Delsarte–Yudin bounds for 120 axes on ℝP⁴ with the Riesz repulsion 1/r⁶

N = 120 undirected axes in ℝ⁵ act as classical particles. Two at an angle θ have the distance r = sin θ. The energy E sums 1/r⁶ over all 7140 pairs, and E₀ is its minimum.

Bounds are rounded outwards (lower ones down, upper ones up). Gaps come from the printed bounds, and shares of the gap are rounded so that they add up.

With t = cos²θ, a pair has f(t) = 1/(1 − t)³. The zonal polynomials of ℝP⁴ are P₁ = (5t − 1)/4, P₂ = (21t² − 14t + 1)/8, P₃ = (429t³ − 495t² + 135t − 5)/64, P₄ = (2431t⁴ − 4004t³ + 2002t² − 308t + 7)/128, P₅ = (29393t⁵ − 62985t⁴ + 46410t³ − 13650t² + 1365t − 21)/512, … By the addition theorem, each structure factor S_k = 1 + (1/60) Σ_pairs P_k(t) is a sum of squares. For h = Σ c_k P_k,
E = 7200 c₀ − 60 h(1) + Σ_pairs (f − h) + 60 Σ_(k≥1) c_k S_k,
so E₀ ≥ 7200 c₀ − 60 h(1) if h ≤ f and c₁, c₂, … ≥ 0.

Where should h touch f? The uniform moments are ⟨t^j⟩ = 1/5, 3/35, 1/21, 1/33, 3/143, … If S₁ to S_m vanished, a particle's 119 partners would have Σ t^j = 120⟨t^j⟩ − 1 = 23, 65/7, 33/7, 29/11, 217/143, … up to j = m. Rule m, the Gauss or Radau quadrature for these sums, puts w partners at each root t of a polynomial. As f's derivatives are nonnegative, its Hermite interpolant there is an h ≤ f. Each has c_k ≥ 0, and proves E₀ ≥ 60 Σ w f. The last column is the rule's own 1 + Σ w P_(m+1)(t), which no real configuration can make negative. All entries are calculated from the unrounded t and w.
m | polynomial | t (w) | f(t) | lower bound | S_(m+1)
1 | 119t − 23 | 0.193 (119) | 1.905 | 13599 | −13
2 | t(161t − 65) | 0 (62.03), 0.404 (56.97) | 1.000, 4.717 | 19845 | −6.5
3 | 441t² − 266t + 17 | 0.073 (87.65), 0.531 (31.35) | 1.254, 9.663 | 24770 | −2.9
4 | t(187t² − 142t + 19) | 0 (38.5), 0.173 (58.59), 0.586 (21.91) | 1.000, 1.771, 14.09 | 27058 | 0.31
At m = 5, 715t³ − 517t² + 57t + 1 has a root outside (0, 1). Rule 4 has S₆ = 5.1, S₇ = −2.3, S₈ = 1.5, S₉ = 1.1, S₁₀ = 1.2.

For an explicit h of degree 4, round the nodes to 0, 0.2, 0.2, 0.6, 0.6 (doubled where h is tangent). Calculated unrounded and shown to 5 decimals, f's divided differences are
order 0: 1, 1.95313, 1.95313, 15.625, 15.625
order 1: 4.76563, 7.32422, 34.17969, 117.1875
order 2: 12.79297, 67.13867, 207.51953
order 3: 90.57617, 350.95215
order 4: 433.95996
h = 1 + 4.76563t + 12.79297t(t − 0.2) + 90.57617t(t − 0.2)² + 433.95996t(t − 0.2)²(t − 0.6)
= 1 − 4.58496t + 98.07129t² − 343.38379t³ + 433.95996t⁴
= 5.28781 + 37.06479 P₁ + 64.45742 P₂ + 55.40308 P₃ + 22.84939 P₄.
Here f − h = t(t − 0.2)²(t − 0.6)² f⁽⁵⁾(ξ)/120 ≥ 0, h(1) = 185.0625 and E₀ ≥ 26968.

Rule 4 violates S₇ ≥ 0. Linear programs go further, with h ≤ f proved in interval arithmetic.
degree | k > 4 held at S_k ≈ 0 | nearest shells t (w) with w ≥ 0.01, uncertified | lower bound | next S_k ≤ −0.002 (k ≤ 18) | seconds
7 | 7 | 0.016 (48.82), 0.201 (49.43), 0.592 (20.75) | 27272 | S₈ = −0.82 | 0.04
8 | 7, 8 | 0.069 (31.26), 0.225 (39.33), 0.596 (20.13) | 27365 | S₁₁ = −0.090 | 0.04
11 | 7, 8, 11 | 0.072 (30.47), 0.226 (39), 0.596 (20.12) | 27366 | – | 0.05

The best of 1000 numerical descents has, numerically, 120 inequivalent sites, with t from 0 to 0.685. Its verified energy gives 27366 ≤ E₀ ≤ 27998. Relative to the upper bound, the gap is 51% at degree 1, 29% at 2, 12% at 3, 3.4% at 4, 2.6% at 7, 2.3% at 8 and 2.3% at 11.

Of the remaining gap of 632, Σ (f − h) supplies 57.1% (all shares are uncertified, and from unrounded values). Here the trial's pairs are assigned to the relaxed optimum's nearest shell in t:
r | partners, relaxed | partners, trial | share of gap
0.636 | 20.1 | 19.9 | 48.1%
0.880 | 39.0 | 35.88 | 8.7%
0.964 | 30.5 | 29.95 | 0.3%
1.000 | 29.4 | 33.27 | under 0.1%
The S_k supply 42.9%. Forbidding P_k at degree 11 adds the last column to the relative gap. A 0 means zero within the solvers' tolerance.
k | c_k | relaxed S_k | trial S_k | share of gap | loss
1 | 35.9 | 0 | 0.0013 | 0.5% | 68%
2 | 60.9 | 0 | 0.0050 | 2.9% | 45%
3 | 50.8 | 0 | 0.0076 | 3.7% | 25%
4 | 19.8 | 0 | 0.039 | 7.3% | 7.9%
5 | 0 | 0.87 | 1.2 | 0% | 0
6 | 0 | 3.4 | 2.5 | 0% | 0
7 | 4.11 | 0 | 0.39 | 15.1% | 1.1%
8 | 2.49 | 0 | 0.49 | 11.6% | 0.34%
9 | 0 | 1.2 | 0.92 | 0% | 0
10 | 0 | 2.2 | 1.5 | 0% | 0
11 | 0.190 | 0 | 1.0 | 1.8% | 0.0034%

No slack term can exceed the gap, so a ground state has every r ≥ 0.33 (by interval bounds on the last f − h; the trial's least is 0.561) and S₁ ≤ 632/(60c₁) ≤ 0.30.